Two atoms in a one-dimensional trap with a point barrier

Atoms A and B of masses 4 and 1 move on a continuous line, each in a harmonic trap with ħ = ω = 1, at whose centre sits a fixed point barrier C. Pairs repel by gδ(x − x′), with g(AB) = 0.5, g(AC) = 1 and g(BC) = 1. E is the lowest level of odd parity.

Bounds are rounded outwards (lower ones down, upper ones up). Gaps come from the printed numbers.

In mass-scaled coordinates this is a plane oscillator, where a pair of reduced mass μ makes a δ line of strength γ = g√μ: 0.5√(4/5) = 0.44721 for AB, 1√4 = 2.0000 for AC and 1√1 = 1.0000 for BC. Each ordering fills a wedge of angle φ, with cos²φ = (4/5) × 4/4² = 1/5 (63.435°) for BAC, cos²φ = (4/5) × 1/1² = 4/5 (26.565°) for ABC and φ = 90° for ACB. Free levels are 2, 2, 4, 4, 4, 4, 6, 6, …, and hard cores on all three pairs give 1 + 180°/90.000° in ACB, so 2 ≤ E ≤ 3.

In the free states with (1, 0) and (0, 1) quanta along and across AB, √π V = 0.44721 × [[1, 0], [0, 0]] + 2.0000 × [[1/5, 2/5], [2/5, 4/5]] + 1.0000 × [[4/5, −2/5], [−2/5, 1/5]] ≈ [[1.647, 0.400], [0.400, 1.800]], with eigenvalues 1.316 and 2.131, so first order estimates 2 + 1.316/√π = 2.742.

Weinstein weakens each line by letting it act on only n Hermite modes. With G their free resolvent, each negative eigenvalue of 1/γ + G(ε) is a level lifted above ε. Take ε = 2.48 and the mode x exp(−x²/2), which leaves 0.98 for the motion across. On one line G = Γ(−0.24)/2Γ(0.26) = −0.7261. Between lines whose directions differ by θ, √π G = Σⱼ C(2j, j) 4⁻ʲ cos²ʲ⁻¹θ (cos²θ − 2j sin²θ)/(2j + 2 − ε):
AB and AC, θ = 63.435°: √(1/5) × [−1/0.48 − (7/10)/1.52 − (9/40)/3.52 − (23/400)/5.52 − (217/16000)/7.52 + …], so the whole series gives G = −0.6612
AB and BC, θ = 26.565°: √(4/5) × [−1/0.48 + (1/5)/1.52 − (2/25)/5.52 − (14/125)/7.52 + …], so G = −1.0301
AC and BC, θ = 180° − 90.000°: G = 0 at a right angle.
On AB, AC and BC, 1/γ + G = [[2.2361 − 0.7261, −0.6612, −1.0301], [−0.6612, 0.5000 − 0.7261, 0], [−1.0301, 0, 1.0000 − 0.7261]], with eigenvalues −0.654, −0.018 and 2.23. Of two free levels under 2.48, none can stay, so E ≥ 2.48. At 2.53, [[1.629, −0.616, −0.929], [−0.616, −0.107, 0], [−0.929, 0, 0.393]] lifts one of two, too few.

Rayleigh–Ritz with polynomials in each wedge's polar coordinates gives upper bounds. Gaps are relative to the shift from 2, about 0.487.
n | trial functions | lower | upper | gap | time
1 | 6 | 2.486 | 2.556 | 14% | 0.10 s
2 | 18 | 2.4865 | 2.4889 | 0.49% | 0.13 s
4 | 60 | 2.4865641 | 2.4865742 | 0.0021% | 0.18 s
8 | 126 | 2.4865697 | 2.4865710 | 0.00027% | 0.31 s
16 | 270 | 2.48657072 | 2.48657094 | 4.5×10⁻⁵% | 0.88 s
So 2.48657072 ≤ E ≤ 2.48657094. Eight modes give 2.392 without AB (whose trial ⟨V⟩ is 0.033), 2.029 without AC (whose trial ⟨V⟩ is 0.073) and 2.149 without BC (whose trial ⟨V⟩ is 0.181).

The same methods enclose the other low levels of this symmetry.
level | free | bounds (lower at n = 8) | all cores hard
second | 2 | [2.722514, 2.722528] | 1 + 180°/63.435° ≈ 3.838 in BAC
third | 4 | [4.290883, 4.290886] | 3 + 180°/90.000° ≈ 5.000 in ACB
fourth | 4 | [4.432166, 4.432170] | 1 + 360°/90.000° ≈ 5.000 in ACB
fifth | 4 | [4.652478, 4.652510] | 3 + 180°/63.435° ≈ 5.838 in BAC
sixth | 4 | [4.671736, 4.671748] | 1 + 360°/63.435° ≈ 6.675 in BAC

Scaling all couplings:
g(AB), g(AC), g(BC) | lower at n = 16 | upper
0.05, 0.1, 0.1 | 2.0712832 | 2.0712833
0.25, 0.5, 0.5 | 2.3007011 | 2.3007013
1, 2, 2 | 2.6758537 | 2.6758543
5, 10, 10 | 2.9203177 | 2.9203191